Order of two Bloch levels at Γ in a rectangular lattice with plane group p2gg

A particle in the infinite continuum has H = −∇² + V, with

V = C₁ + 0.6 C₂
C₁ = sin 2x sin y
C₂ = sin x sin 2y

The coordinates are the phases bᵢ·r of the cell's reciprocal basis, so ∇² = ∂x² + 2∂y², with energies in units of ħ²b₁²/2m. Reciprocal vectors G = (h, j) have integer entries, and |G|² = h² + 2j².

At Bloch vector k = (0, 0), sector A is even under (x, y) → (−x + π, y + π), and odd under (−x, −y). Sector B is odd under (−x + π, y + π) and (x + π, −y + π). Bound their lowest levels, E_A and E_B, and Δ = E_B − E_A.

Bounds are rounded outwards (lower ones down, upper ones up). Percentages, and bounds on Δ for this V, come from the printed numbers.

Term by term V ≥ −(1×1 + 0.6×1) = −1.6, and subdividing the cell proves V ≥ v = −1.26.

Sector A has symmetrized waves of kinetic energy 1, 3, 6, …, of which ten are needed.

function | kinetic energy t | mean square
f₁ = sin x | 1 | 1/2
f₂ = cos x sin y | 3 | 1/4
f₃ = sin 2x cos y | 6 | 1/4
f₄ = sin 2y | 8 | 1/2
f₅ = sin 3x | 9 | 1/2
f₆ = sin x cos 2y | 9 | 1/4
f₇ = cos 3x sin y | 11 | 1/4
f₈ = cos 2x sin 2y | 12 | 1/4
f₉ = sin 3x cos 2y | 17 | 1/4
f₁₀ = sin 2x cos 3y | 22 | 1/4

C₁f₁ = (1/2) f₂ − (1/2) f₇
C₂f₁ = (1/2) f₄ − (1/2) f₈
Vf₁ = 0.5 f₂ + 0.3 f₄ − 0.5 f₇ − 0.3 f₈
C₁f₂ = (1/4) f₁ + (1/4) f₅ − (1/4) f₆ − (1/4) f₉
C₂f₂ = (1/4) f₃ − (1/4) f₁₀
Vf₂ = 0.25 f₁ + 0.15 f₃ + 0.25 f₅ − 0.25 f₆ − 0.25 f₉ − 0.15 f₁₀

So f₁ has energy θ = 1, and squared couplings (after normalization) w₂ = 0.5²/2 = 0.125, w₄ = 0.3² = 0.09, w₇ = 0.5²/2 = 0.125 and w₈ = 0.3²/2 = 0.045. Orthogonal to f₁ and f₂, H ≥ t + v ≥ 6 − 1.26 = 4.74. So E = 0.905 is a lower bound if the Schur complement of H − E on f₁ and f₂ is nonnegative. Each other function lowers that by at most the product of its couplings over t + v − E, which leaves 1/2 × [[a, b], [b, c]], with
a = 0.095 − 0.09/5.835 − 0.125/8.835 − 0.045/9.835 ≥ 0.0608
c = 1.0475 − 0.01125/3.835 − 0.09375/6.835 − 0.03125/14.835 − 0.01125/19.835 ≥ 1.0281
b = 0.25
As a > 0 and ac ≥ b², E_A ≥ 0.905. From above, f₁ + u f₂ has energy (1 + 0.5 u + 1.5 u²)/(1 + 0.5 u²), and u = −0.24 gives E_A ≤ 0.940.

Sector B starts at t = 1, 2, 3, …, of which eleven are needed.

function | t | mean square
g₁ = cos x | 1 | 1/2
g₂ = cos y | 2 | 1/2
g₃ = sin x sin y | 3 | 1/4
g₄ = cos 2x cos y | 6 | 1/4
g₅ = cos 3x | 9 | 1/2
g₆ = cos x cos 2y | 9 | 1/4
g₇ = sin 3x sin y | 11 | 1/4
g₈ = sin 2x sin 2y | 12 | 1/4
g₉ = cos 3x cos 2y | 17 | 1/4
g₁₀ = cos 3y | 18 | 1/2
g₁₁ = cos 2x cos 3y | 22 | 1/4

C₁g₁ = (1/2) g₃ + (1/2) g₇
C₂g₁ = (1/2) g₈
Vg₁ = 0.5 g₃ + 0.5 g₇ + 0.3 g₈
C₁g₃ = (1/4) g₁ − (1/4) g₅ − (1/4) g₆ + (1/4) g₉
C₂g₃ = (1/4) g₂ − (1/4) g₄ − (1/4) g₁₀ + (1/4) g₁₁
Vg₃ = 0.25 g₁ + 0.15 g₂ − 0.15 g₄ − 0.25 g₅ − 0.25 g₆ + 0.25 g₉ − 0.15 g₁₀ + 0.15 g₁₁

Here θ = 1, and w₃ = 0.5²/2 = 0.125, w₇ = 0.5²/2 = 0.125 and w₈ = 0.3²/2 = 0.045. Keeping g₁ and g₃, with E = 0.714 below 2 − 1.26:
a = 0.286 − 0.125/9.026 − 0.045/10.026 ≥ 0.2676
c = 1.143 − 0.0225/0.026 − 0.01125/4.026 − 0.09375/7.026 − 0.03125/15.026 − 0.0225/16.026 − 0.01125/20.026 ≥ 0.2574
b = 0.25
As a > 0 and ac ≥ b², E_B ≥ 0.714. From above, g₁ + u g₃ has energy (1 + 0.5 u + 1.5 u²)/(1 + 0.5 u²), and u = −0.24 gives E_B ≤ 0.940.

So far −0.226 ≤ Δ ≤ 0.035, which leaves the order open. Now let P project on a sector's n functions of least kinetic energy, listed above or not. Ritz's upper bound ignores the rest. Schur's lower bound keeps the couplings to them, but lowers V to −1.26 among them. Aronszajn's lowers W = V + 1.26 ≥ 0 to WP(PWP)⁻¹PW, and also bounds the second level, which Temple's inequality needs.

sector | n | Ritz (upper) | Schur | Aronszajn | Temple | (upper − best lower)/splitting | time
A | 1 | 1.00 | 0.82 | 0.84 | 0.59 | 1492% | 3 ms
A | 3 | 0.940 | 0.904 | 0.906 | 0.812 | 317% | 3 ms
A | 7 | 0.9138 | 0.9091 | 0.9092 | 0.8913 | 43% | 4 ms
A | 16 | 0.909701 | 0.909689 | 0.909689 | 0.909545 | 0.11% | 3 ms
A | 36 | 0.90969011 | 0.90969010 | 0.90969010 | 0.90969008 | 9.3×10⁻⁵% | 5 ms
B | 1 | 1.00 | 0.73 | 0.73 | no bound | 2517% | 3 ms
B | 3 | 0.939 | 0.918 | 0.918 | 0.759 | 196% | 3 ms
B | 7 | 0.9253 | 0.9198 | 0.9199 | 0.8727 | 50% | 3 ms
B | 17 | 0.9204220 | 0.9204154 | 0.9204154 | 0.9202193 | 0.062% | 4 ms
B | 38 | 0.92041566 | 0.92041565 | 0.92041565 | 0.92041563 | 9.3×10⁻⁵% | 6 ms

Hence 0.01072554 ≤ Δ ≤ 0.01072556, and A is lower. Among all the levels at this k (uncertified), E_A is band 2 and E_B is band 3.

First-order perturbation theory gives Δ = 0, missing the splitting. Second order gives 1 − 0.125/2 − 0.09/7 − 0.125/10 − 0.045/11 ≈ 0.90805 for A, which is provably too low, by about 15% of |Δ|. For B it gives 1 − 0.125/2 − 0.125/10 − 0.045/11 ≈ 0.92091, which is provably too high, by about 4.6% of |Δ|.

With λV in place of V, the two unrounded second-order sums predict Δ ≈ 0.012857 λ².

λ | predicted | certified Δ
−1 | 0.0129 | [0.0107, 0.0108]
0.25 | 0.000804 | [0.000794, 0.000795]
0.5 | 0.00321 | [0.00307, 0.00308]
1 | 0.0129 | [0.0107, 0.0108]
2 | 0.0514 | [0.0256, 0.0257]
4 | 0.206 | [0.0168, 0.0169]